Ground-state bootstrap of two planar rotors with nematic coupling

The angles φⱼ have period 2π, and nⱼ = −i ∂/∂φⱼ has no cut-off. H = n₁² + n₂² + V, with
  V = −4 cos φ₁ + cos(φ₁ − φ₂) − 2 cos(2φ₁ − 2φ₂).
Bound the ground energy E₀ on both sides.

Bounds, including derived ones, are rounded outwards (lower ones down, upper ones up). Gaps and growth factors come from the printed numbers.

The ground state is invariant under (φ₁, φ₂) → (−φ₁, −φ₂). For an angle θ, write i[H, θ] = 2κm with [θ, m] = i, and V′ = i[m, V]. The stationarity of m sin tθ is the recursion 2κt⟨m cos tθ m⟩ = ⟨V′ sin tθ⟩ − ½κt³⟨cos tθ⟩. For instance, at t = 1:
  θ = 2φ₁ − 2φ₂: κ = 8, m = 0.25n₁ − 0.25n₂, V′ = sin φ₁ − 0.5 sin(φ₁ − φ₂) + 2 sin(2φ₁ − 2φ₂)
    ⟨m cos θ m⟩ = (4 − ⟨cos(φ₁ − φ₂)⟩ + 2⟨cos(φ₁ − 2φ₂)⟩ − 16⟨cos(2φ₁ − 2φ₂)⟩ − 2⟨cos(3φ₁ − 2φ₂)⟩ + ⟨cos(3φ₁ − 3φ₂)⟩ − 4⟨cos(4φ₁ − 4φ₂)⟩)/64
  θ = φ₁: κ = 1, m = n₁, V′ = 4 sin φ₁ − sin(φ₁ − φ₂) + 4 sin(2φ₁ − 2φ₂)
    ⟨m cos θ m⟩ = 1 − 0.25⟨cos φ₁⟩ − 0.25⟨cos φ₂⟩ − ⟨cos 2φ₁⟩ + 0.25⟨cos(2φ₁ − φ₂)⟩ + ⟨cos(φ₁ − 2φ₂)⟩ − ⟨cos(3φ₁ − 2φ₂)⟩
  θ = φ₁ − φ₂: κ = 2, m = 0.5n₁ − 0.5n₂, V′ = 2 sin φ₁ − sin(φ₁ − φ₂) + 4 sin(2φ₁ − 2φ₂)
    ⟨m cos θ m⟩ = −0.125 + 0.25⟨cos φ₂⟩ + 0.25⟨cos(φ₁ − φ₂)⟩ − 0.25⟨cos(2φ₁ − φ₂)⟩ + 0.125⟨cos(2φ₁ − 2φ₂)⟩ − 0.5⟨cos(3φ₁ − 3φ₂)⟩

For a real periodic F, H is the local energy ε = (H exp F)/exp F plus a positive form in the operators ∂ⱼ − ∂ⱼF. Take
  F = cos φ₁ − 0.5 cos(φ₁ − φ₂) + 0.1 cos(2φ₁ − 2φ₂)
  ∂₁F = −sin φ₁ + 0.5 sin(φ₁ − φ₂) − 0.2 sin(2φ₁ − 2φ₂)
  ∂₂F = −0.5 sin(φ₁ − φ₂) + 0.2 sin(2φ₁ − 2φ₂)
  ε = −0.79 − 3 cos φ₁ + 0.5 cos φ₂ + 0.5 cos 2φ₁ + 0.2 cos(φ₁ − φ₂) − 0.5 cos(2φ₁ − φ₂) − 0.2 cos(φ₁ − 2φ₂) − 0.95 cos(2φ₁ − 2φ₂) + 0.2 cos(3φ₁ − 2φ₂) − 0.2 cos(3φ₁ − 3φ₂) + 0.04 cos(4φ₁ − 4φ₂)
A sum of squares proves ε ≥ −4.26, so E₀ ≥ −4.26. With more harmonics,
  F = 1.47 cos φ₁ − 0.51 cos φ₂ − 0.06 cos 2φ₁ − 0.34 cos(φ₁ − φ₂) + 0.03 cos(2φ₁ − φ₂) + 0.14 cos(2φ₁ − 2φ₂)
  ε = −1.41395 − 2.4964 cos φ₁ − 0.0282 cos φ₂ + 0.85575 cos 2φ₁ − 0.0408 cos(φ₁ + φ₂) + 0.4222 cos(φ₁ − φ₂) + 0.16365 cos 2φ₂ − 0.1764 cos 3φ₁ − 0.207 cos(2φ₁ − φ₂) − 0.2382 cos(φ₁ − 2φ₂) + 0.0072 cos 4φ₁ + 0.129 cos(3φ₁ − φ₂) − 0.7797 cos(2φ₁ − 2φ₂) − 0.0072 cos(4φ₁ − φ₂) + 0.381 cos(3φ₁ − 2φ₂) − 0.1428 cos(2φ₁ − 3φ₂) − 0.03135 cos(4φ₁ − 2φ₂) − 0.1904 cos(3φ₁ − 3φ₂) + 0.0252 cos(4φ₁ − 3φ₂) + 0.0784 cos(4φ₁ − 4φ₂)
Now ε ≥ −3.78, so E₀ ≥ −3.78.

At level L, an operator O combines products of up to L of V's exponentials, and of up to L − 1 with one nⱼ. Every state has ⟨O†O⟩ ≥ 0, and the ground state is stationary and has ⟨O†[H, O]⟩ ≥ 0 too. The least and greatest ⟨H⟩ that they allow bound E₀, by exactly checked semidefinite duals. The gap is from the lower bound to the best trial energy, relative to the energy gained from V, −E₀ ≈ 3.46.

L | operators | lower, from ⟨O†O⟩ alone | lower | upper | gap | seconds
1 | 9 | −3.85 | −3.70 | none | 0.069 | 0.04
2 | 35 | −3.4693 | −3.4643 | −1.51 | 8.0×10⁻⁴ | 0.3
3 | 85 | −3.46220 | −3.461607 | −2.83 | 2.3×10⁻⁵ | 5

Trial states give E₀ ≤ −3.22 (a product state) and E₀ ≤ −3.461526 (all |nⱼ| ≤ 15). With constraints left out at level 2:

restriction | lower | distance from the best trial energy grows by
no exponential multiplies an nⱼ | −3.488 | ×9.5
only multiples of one term's angle | −3.4686 | ×2.6
no product of two exponentials | −3.476 | ×5.2
no new operator uses 2φ₁ − 2φ₂ | −3.489 | ×9.9
no new operator uses φ₁ − φ₂ | −3.501 | ×14

The constraints bound other means too. The last two columns are uncertified.

mean of | certified at level 2, with ⟨H⟩ ≤ the trial energy | an optimum of ⟨O†O⟩ ≥ 0 at level 1 | product state
cos(2φ₁ − 2φ₂) | [0.3687, 0.3780] | 0.49 | 0.23
cos(φ₁ − φ₂) | [−0.745, −0.711] | −0.58 | −0.65
cos φ₁ | [0.8373, 0.8402] | 0.84 | 0.86
n₁² | [0.848, 0.864] | 0.67 | 0.86
n₁n₂ | [−0.277, −0.260] | −0.18 | 0 within 10⁻⁴
n₂² | [0.492, 0.535] | 0.40 | 0.49

O = −sin φ₁ − 0.7 sin(φ₁ − φ₂) − 0.1 sin(2φ₁ − 2φ₂) has zero mean, ⟨O[H, O]⟩ ≤ 0.503 and ⟨O²⟩ ≥ 0.235, so E₁ − E₀ ≤ 2.141 (diagonalization gives 1.568). The harmonic approximation min V + ½Σω, with min V ≈ −7 and ω ≈ 1.89, 6.36, gives −2.875, which is provably too high.